A quantum dot of ten unit cubes in two layers

Layer 1:
· A · · ·
B C D E F
G · · · ·

Layer 2:
· · · H ·
· · I J ·
· · · · ·

Layers are stacked along z, with x to the right and y up the page. Bound the lowest eigenvalue λ of the continuum −∇² in the union of A to J, with ψ = 0 on its surface. Then bound the probabilities of some well-occupied cubes.

Bounds, including those on probabilities, are rounded outwards (lower ones down, upper ones up). Gaps and the probabilities' ranges come from the printed bounds.

Enlarging the dot lowers λ, so the enclosing 5×3×2 box gives λ ≥ π²(1/25 + 1/9 + 1/4) ≥ 3.958. The ball of the same volume 10, with a radius just under 1.3366, lies lower too (Faber–Krahn), so λ ≥ π²/1.3366² ≥ 5.524. Along a wall-to-wall chord of length ℓ, the kinetic energy is at least π²/ℓ² per unit probability. Summed over the axis-parallel chords through a point, 1/ℓ² is 1/4 + 1/4 + 1/4 = 3/4 in J; 1/25 + 1/4 + 1 = 129/100 in B, C, D and E; 1/4 + 1/4 + 1 = 3/2 in I; 1/25 + 1 + 1 = 51/25 in F; 1/4 + 1 + 1 = 9/4 in A, G and H. So λ ≥ 3π²/4 ≥ 7.402.

A plane section, which costs at least its own lowest level (certified separately), can replace two of the chords. Each cube then pays for its section and for the chord normal to it.

normal | sections and their lower bounds | a cheapest cube | λ ≥
x | EHJ 9.58; AC, BG, DI 12.33; F 19.73 | E: 9.58 + π²/25 | 9.97
y | BCDEFIJ 4.48; A, G, H 19.73 | B: 4.48 + π²/4 | 6.94
z | ABCDEFG 7.64; HIJ 9.58 | D: 7.64 + π²/4 | 10.10

The inscribed 2×1×2 box DEIJ gives λ ≤ 3π²/2 ≤ 14.81. A better trial state mixes the normalized ground states of three boxes, each extended by zero: u₁ on DEIJ (2×1×2, level 14.81), u₂ on BCDEF (5×1×1, level 20.14) and u₃ on HJ (1×2×1, level 22.21). Where they overlap, (∫uᵢuⱼ, ∫∇uᵢ·∇uⱼ) is (0.442, 5.64) for u₁u₂; (0.216, 1.61) for u₁u₃. These are rounded to the safe side, and ψ = 10u₁ + u₂ + 2u₃ has ∫ψ² ≥ 122.48 and ∫|∇ψ|² ≤ 1767.18, so λ ≤ 14.43.

Hersch's method gives each shared face its own number p, and adds p∫ψ² over that face to the energy on one side and −p∫ψ² on the other, which changes nothing in total. Each cube then separates into intervals with these Robin coefficients at their ends (∞ at walls), and λ is at least the lowest cube's level. The table gives each interval's two coefficients and its ground state, with rounded constants and coordinates measured within the cube, and adds up the exact levels, each rounded down.

cube | x ends: ground state | y | z | level ≥
A | (∞, ∞): sin(πx) | (−2.6, ∞): sinh(2.57(1−y)) | (∞, ∞): sin(πz) | 9.86 − 6.61 + 9.86 = 13.11
B | (∞, −1.7): sinh(1.55x) | (2.6, ∞): sin(2.40(1−y)) | (∞, ∞): sin(πz) | −2.42 + 5.74 + 9.86 = 13.18
C | (1.7, −1.6): sinh(1.60x + 1.7) | (∞, 2.6): sin(2.40y) | (∞, ∞): sin(πz) | −2.55 + 5.74 + 9.86 = 13.05
D | (1.6, −0.3): sin(0.752x + 0.44) | (∞, ∞): sin(πy) | (∞, 0): sin(πz/2) | 0.56 + 9.86 + 2.46 = 12.88
E | (0.3, 2.6): sin(1.32(1−x) + 0.47) | (∞, ∞): sin(πy) | (∞, −0.5): sin(1.17z) | 1.75 + 9.86 + 1.35 = 12.96
F | (−2.6, ∞): sinh(2.57(1−x)) | (∞, ∞): sin(πy) | (∞, ∞): sin(πz) | −6.61 + 9.86 + 9.86 = 13.11
G | (∞, ∞): sin(πx) | (∞, −2.6): sinh(2.57y) | (∞, ∞): sin(πz) | 9.86 − 6.61 + 9.86 = 13.11
H | (∞, ∞): sin(πx) | (−2.6, ∞): sinh(2.57(1−y)) | (∞, ∞): sin(πz) | 9.86 − 6.61 + 9.86 = 13.11
I | (∞, −0.8): sin(0.759x) | (∞, ∞): sin(πy) | (0, ∞): cos(πz/2) | 0.57 + 9.86 + 2.46 = 12.89
J | (0.8, ∞): sin(1.96(1−x)) | (∞, 2.6): sin(2.40y) | (0.5, ∞): sin(1.84(1−z)) | 3.83 + 5.74 + 3.37 = 12.94

Hence λ ≥ 12.88, set by D, which beats the planes' 10.10. Subdividing tightens this. Each row below uses the optimal p on its grid for the lower bound, and Rayleigh–Ritz with piecewise triquadratic functions for the upper one. Graded parts grow as 1:3:5 from both ends.

parts per side | numbers p | functions | lower | upper | gap/upper | time
1 | 10 | 21 | 12.95 | 14.06 | 7.9% | 10 ms
2 equal | 160 | 363 | 13.21 | 13.86 | 4.7% | 40 ms
4 equal | 1600 | 3927 | 13.46 | 13.75 | 2.1% | 0.3 s
4 graded | 1600 | 3927 | 13.54 | 13.74 | 1.5% | 0.3 s
6 graded | 5760 | 14531 | 13.623 | 13.719 | 0.70% | 1.5 s

Add a potential ±v where the ground state has probability P. As a trial state it gives λ(±v) ≤ λ ± vP, so with λ ≤ 13.719, Hersch's lower bounds on λ(+v) and λ(−v) confine P.

place | v | λ(+v) ≥ | λ(−v) ≥ | proved range of P | best trial state
J | 2 | 14.115 | 12.797 | 19.8% to 46.1% | 32.0%
E | 2 | 13.960 | 12.993 | 12.0% to 36.3% | 24.2%
D | 2 | 13.877 | 13.071 | 7.9% to 32.4% | 20.4%